Classical spins with off-diagonal terms on the hyperoctagon lattice, with J₁ and Γ₁

The infinite hyperoctagon lattice has sites (1,0,−1), (0,0,0), (−1,1,0), (0,−1,1), repeated with periods (2,2,2), (2,−2,2) and (−2,2,2), with metric R² = x² + y² + z². Each site has a classical unit vector S in three dimensions, and each pair of class 1 has the energy J₁ S·S′ − Γ₁ n_αn_β(S_αS′_β + S_βS′_α). For the separation (x, y, z) from S to S′, n is the shortest integer vector along it, and α, β are the axes on which n is not zero.

class | R² | example | pairs per site
1 | 2 | (0,0,0) to (−1,1,0) | 3/2

Bound the ground-state energy per site, E₀, for (J₁, Γ₁) = (−4, −3), (2, 5), (3, 5) and (−1, −1).

Decimal bounds are rounded outwards (lower ones down, upper ones up). Gaps come from the printed bounds.

The Luttinger–Tisza method relaxes |S| = 1 on every site to ⟨|S|²⟩ = 1 on average. The energy is then a quadratic form in Fourier modes, so E₀ ≥ min λ(k), where λ is the lowest eigenvalue of Λ = ½ Σ M e^(ik·r), summed over the separations r from one sublattice to another, with M the matrix of a bond S·MS′. Here k·r = ux + vy + wz, and the sublattices are those of (0,0,0), (0,−1,1), (1,0,−1) and (−1,1,0). The nonzero upper entries are
Λ(1x,2x) = Λ(1y,2y) = Λ(1z,2z) = (1/2)J₁ e^(i(−v+w))
Λ(1x,3x) = Λ(1y,3y) = Λ(1z,3z) = (1/2)J₁ e^(i(u−w))
Λ(1x,3z) = Λ(1z,3x) = (1/2)Γ₁ e^(i(u−w))
Λ(1x,4x) = Λ(1y,4y) = Λ(1z,4z) = (1/2)J₁ e^(i(−u+v))
Λ(1x,4y) = Λ(1y,4x) = (1/2)Γ₁ e^(i(−u+v))
Λ(1y,2z) = Λ(1z,2y) = (1/2)Γ₁ e^(i(−v+w))
Λ(2x,3x) = Λ(2y,3y) = Λ(2z,3z) = (1/2)J₁ e^(i(−u−v))
Λ(2x,3y) = Λ(2y,3x) = −(1/2)Γ₁ e^(i(−u−v))
Λ(2x,4x) = Λ(2y,4y) = Λ(2z,4z) = (1/2)J₁ e^(i(u+w))
Λ(2x,4z) = Λ(2z,4x) = −(1/2)Γ₁ e^(i(u+w))
Λ(3x,4x) = Λ(3y,4y) = Λ(3z,4z) = (1/2)J₁ e^(i(−v−w))
Λ(3y,4z) = Λ(3z,4y) = −(1/2)Γ₁ e^(i(−v−w))

Symmetric points of the zone, with some exact eigenvalues, are:
k₁ = (0°, 0°, 0°): (−J₁ − 2Γ₁)/2, (Γ₁ − J₁)/2 (×5), and six more
k₂ = (90°, 0°, 0°): (J₁ − Γ₁)/2 (×5), (J₁ + 2Γ₁)/2, and six more
k₃ = (45°, 45°, 0°): (J₁ − Γ₁)/2, (Γ₁ − J₁)/2, and ten more
k₄ = (45°, 45°, 45°)

For (−4, −3), the largest singular value of M is 7 in class 1, so term by term E₀ ≥ −(3/2)·7 = −21/2.
In floating point, λ = −6.4522, −5, −6.1321, −6.0622 at the symmetric points. The least found is −6.5093, at k = (11.2°, 0°, 0°). A grid of N steps along each reciprocal period misses at most B(2π/N)²/8, where B sums bounds on Λ's second derivatives in those phases. With B = 117/32, the grids N = 8, 64, 8192 (refined only where needed, in interval arithmetic) have the least λ = −6.4870, −6.50929, −6.509296, and so prove E₀ ≥ −6.77, −6.5137, −6.5093, in 10 s. The eigenvector there is elliptical, with axis ratio 0.72 on the first sublattice.
Noncoplanar spins with periods (2,2,2), (2,−2,2), (−2,2,2), pointing along [1956,295,295] at (0,0,0); [1956,295,−295] at (3,1,0); [1956,−295,−295] at (0,3,1); [1956,−295,295] at (1,0,3), have energies per site, coupling by coupling, of (−5.65190, −0.80026) and E ≤ −6.4521. So −6.5093 ≤ E₀ ≤ −6.4521. Relative to the size of the upper bound, the gaps were 63% (terms) and 0.89% (Luttinger–Tisza).

For (2, 5), the largest singular value of M is 7 in class 1, so term by term E₀ ≥ −(3/2)·7 = −21/2.
Here λ = −6, −4.5523, −6.2377, −6.0622 at the symmetric points. The least found is −6.2377, at k₃. With B = 111/32, the grids N = 8, 64, 8192 each have the least λ = −6.237697, and so prove E₀ ≥ −6.51, −6.2419, −6.2377, in 20 s. The eigenvector at (45°, 45°, 0°) would need |S|² = (1.27, 0.73, 0.73, 1.27) on the sublattices.
Noncoplanar spins, optimized in the 32-site cell with periods (4,4,4), (4,−4,4), (−4,4,4) (directions not listed), have energies (−1.2609, −4.8288) and E ≤ −6.0897. So −6.2377 ≤ E₀ ≤ −6.0897. The gaps were 72% (terms) and 2.4% (Luttinger–Tisza).

For (3, 5), the largest singular value of M is 8 in class 1, so term by term E₀ ≥ −(3/2)·8 = −12.
Here λ = −13/2, −5.7783, −6.9572, −6.9282 at the symmetric points. The least found is −6.9801, at k = (45°, 45°, 27.3°). With B = 129/32, the grids N = 8, 64, 8192 have the least λ = −6.9778, −6.9800, −6.98007, and so prove E₀ ≥ −7.29, −6.9849, −6.9801, in 50 s. The eigenvector there would need |S|² = (1.20, 0.80, 0.80, 1.20) on the sublattices.
Noncoplanar spins, optimized in the 16-site cell with periods (4,4,0), (4,0,4), (0,4,4) (directions not listed), have energies (−2.5832, −4.2762) and E ≤ −6.8594. So −6.9801 ≤ E₀ ≤ −6.8594. The gaps were 75% (terms) and 1.8% (Luttinger–Tisza).

For (−1, −1), the largest singular value of M is 2 in class 1, so term by term E₀ ≥ −(3/2)·2 = −3.
Here λ = −1.6861, −3/2, −1.7047, −1.7321 at the symmetric points. The least found is −1.7321, at k₄. With B = 33/32, the grids N = 8, 64 each have the least λ = −1.73205, and so prove E₀ ≥ −1.812, −1.7333, in 10 s. The eigenvector at (15°, 15°, 15°) would need |S|² = (2/3, 10/9, 10/9, 10/9) on the sublattices.
Noncoplanar spins, optimized in the 16-site cell with periods (4,4,0), (4,0,4), (0,4,4) (directions not listed), have energies (−0.8625, −0.8541) and E ≤ −1.7166. So −1.7333 ≤ E₀ ≤ −1.7166. The gaps were 75% (terms) and 0.97% (Luttinger–Tisza).